14 electrons in a three-dimensional parabolic dot

N = 14 electrons have H = Σ½(pᵢ² + rᵢ²) + ΣV(rᵢⱼ) on ℝ³, in oscillator units, with V = 10/r for each of 91 pair distances r. This is Hooke's atom with ω = 1/100 in atomic units. E is the ground-state energy.

Bounds are rounded outwards (lower ones down, upper ones up), and the constants in the Onsager bound in the safe direction. Gaps come from the printed numbers.

Filling shells gives 2 × 1.5 + 6 × 2.5 + 6 × 3.5 = 39 for V = 0, of which 37.5 is internal. Keeping fractions x of the internal kinetic energy and y of the trap leaves 37.5√(xy).

Tangent: convexity in r² gives 1/r ≥ 3/(2 × 5.25) − r²/(2 × 5.25³). Over 91 pairs that uses 14 × 10/5.25³ = 0.96750 of the trap, so E ≥ 1.5 + 37.5√0.03250 + 1365/5.25, at least 268.26.

Pairs: give them 0.9 of the kinetic energy and 0.99 of the trap, as 1.8p²/14 + 0.99r²/28 + 10/r each. Its levels are certified to be at least 2.9968 if even and 3.0064 if odd, and the Young diagram [2⁷] allows the most even pairs, (91 − 35)/2 = 28. So E ≥ 1.5 + 37.5√(0.1 × 0.01) + 28 × 2.9968 + 63 × 3.0064 ≥ 275.99. Giving them everything, as Hall and Post do, yields 276.40, which is better.

Onsager: centre a countercharge 14 on the centre of mass, ρ = 0, filling a ball of radius 5.25. Its potential is at least 21(1 − ρ²/82.6875)/5.25, and its self-energy is 117.6/5.25. Spreading each electron in a ball of radius 5.25/∛14 costs at most 0.9∛14/5.25. As field energy is positive, ΣV + 0.967499 × ½Σρᵢ² ≥ 10 × (33.6000 − 5.7844) up to rounding, so E ≥ 1.5 + 37.5√0.032501 + 278.1560, at least 286.41.

From above, average the C(12, 6) determinants of least quanta at internal frequency Ω. By relative quanta q, with 1/r in units of √(Ω/2π):
q | pairs | ⟨1/r⟩ | product
0 | 2381/176 | 2 | 27.057
1 | 1053/22 | 4/3 | 63.818
2 | 1053/88 | 7/6 | 13.960
3 | 180/11 | 1 | 16.364
4 | 225/176 | 11/12 | 1.172
The sum is 122.371, so the energy is 1.5 + 18.75(Ω + 1/Ω) + 488.190√Ω, and Ω = 0.18 gives E ≤ 316.17.

Relative to the shift 316.17 − 39, the gaps are 17% for the tangent, 14% for pairs and 11% for Onsager, so 286.41 ≤ E ≤ 316.17.

For other N:
N | free | tangent point | tangent bound | radius | Onsager | Ω | upper
7 | 15.5 | 4.2 | 79.78 | 4.2 | 81.09 | 0.22 | 93.49
13 | 35.5 | 5.15 | 236.15 | 5.15 | 250.88 | 0.18 | 278.17
15 | 42.5 | 5.4 | 302.09 | 5.4 | 323.77 | 0.17 | 356.04
28 | 96 | 6.6 | 875.85 | 6.6 | 969.90 | 0.14 | 1037.37